Free energy of the spin-½ anisotropic XY model in a field on the square lattice with two types of bond at T = 6

The infinite square lattice has sites A and B in each cell (x,y). With a bare letter meaning cell 0, the bonds of type 1 are the translates of A–A(0,1) and A–B; those of type 2 are the translates of A–B(−1,0) and B–B(0,1). Each site has Pauli matrices X, Y, Z, and H is the sum of −2 XᵢXⱼ − YᵢYⱼ over bonds of type 1, XᵢXⱼ + (1/2) YᵢYⱼ over bonds of type 2 and −2 Zᵢ over sites. Bound f = −T ln tr e^(−H/T) per site.

Bounds are rounded outwards (lower ones down, upper ones up). Gaps and their scale Δ come from the printed numbers, and Δ is rounded up.

Cover the lattice with copies of a tile of N sites. The product of their Gibbs states gives Nf ≤ −T ln tr e^(−H_tile/T) + ⟨cut bonds⟩ (Gibbs–Bogoliubov).

The tile 1 = A, 2 = B has these levels.
even number of ↓: on ↑↑, ↓↓, [−4, −1; −1, 4] gives −√17, √17
odd number of ↓: on ↑↓, ↓↑, [0, −3; −3, 0] gives −3, 3
The trace is e^(0.687184) + e^(1/2) + e^(−1/2) + e^(−0.68718) ≈ 4.7464, and the cut bonds average zero, so f ≤ −4.6721.

The tile 1 = A(0,−1), 2 = B(0,−1), 3 = A, 4 = B, repeated by (1,0) and (0,2), has these levels.
even number of ↓: the characteristic polynomial has the factor 64E⁶ − 6960E⁴ + 170892E² − 18225, and the levels are −8.451, −6.101, −9/2, −0.327, 0.327, 9/2, 6.101, 8.451
odd number of ↓: −8.637, −7.094, −1.957, −1/2, 1/2, 1.957, 7.094, 8.637
With them unrounded, the trace is e^(1.44) + e^(1.41) + e^(1.18) + e^(1.02) + e^(3/4) + … ≈ 24.19, so f ≤ −4.7789.

These are the bounds from the tiles found to keep the most squared coupling, with times that leave out that search.
N | bonds kept | f ≤ | time
2 | 1 of 4 | −4.6721 | <0.01 s
4 | 4 of 8 | −4.7789 | <0.01 s
6 | 7 of 12 | −4.8143 | <0.01 s
8 | 10 of 16 | −4.8320 | 0.02 s
10 | 13 of 20 | −4.8426 | 0.2 s

Now order the sites by y, then x, then letter. Give each a shield, a few earlier sites, and let h be its bonds to earlier sites plus its field. By strong subadditivity, f is at least the mean over sites of ⟨h⟩ − T[S(site and shield) − S(shield)]. Each term alone is at least −T ln λmax(R), where R is e^(−h/T) traced over the site.
A has the earlier neighbours B(−1,0), A(0,−1), and R has eigenvalues 2.148, 2.205, 2.383, 2.440. Its shield then grows by B(0,−1), A(1,−1).
B has the earlier neighbours A, B(0,−1), and R has eigenvalues 2.148, 2.205, 2.383, 2.440. Its shield then grows by A(1,−1), B(1,−1).
So −3 ln(2.440 × 2.440) gives f ≥ −5.36. The Markov entropy decomposition instead minimizes that mean over density matrices that agree wherever their images under H's symmetries overlap, with shields grown to k sites. Its gap to the best tiling's f ≤ −4.8426 is given relative to Δ = 0.780, the most that the best lower bound lets f lie below −T ln 2.
k | unknown averages | f ≥ | gap/Δ | time
2 | 34 | −5.1833 | 44% | 0.08 s
3 | 124 | −4.9588 | 15% | 0.1 s
4 | 496 | −4.9387 | 12% | 0.7 s

These are some uncertified averages in the density matrices that attain those bounds.
average | k = 2 | k = 3 | k = 4
⟨XX⟩ on A, A(0,1) | 0.421 | 0.306 | 0.290
⟨YY⟩ on A, A(0,1) | 0.086 | 0.132 | 0.136
⟨XX⟩ on A, B | 0.419 | 0.295 | 0.278
⟨YY⟩ on A, B | 0.085 | 0.109 | 0.134
⟨XX⟩ on A, B(−1,0) | −0.413 | −0.203 | −0.159
⟨YY⟩ on A, B(−1,0) | −0.062 | −0.065 | −0.063
⟨XX⟩ on B, B(0,1) | −0.411 | −0.128 | −0.121
⟨YY⟩ on B, B(0,1) | −0.061 | −0.067 | −0.064
⟨Z⟩ on A | 0.245 | 0.267 | 0.270

For comparison, the high-temperature series −T ln 2 − (41/8)T⁻¹ + (4405/192)T⁻³ is no bound. It is set beside the bounds on f here.
T | k = 3 ≥ | tiles ≤ | series
24 | −16.850 | −16.821 | −16.847
12 | −8.741 | −8.683 | −8.732
6 | −4.959 | −4.842 | −4.907
3 | −3.415 | −3.212 | −2.938
3/2 | −2.924 | −2.616 | 2.341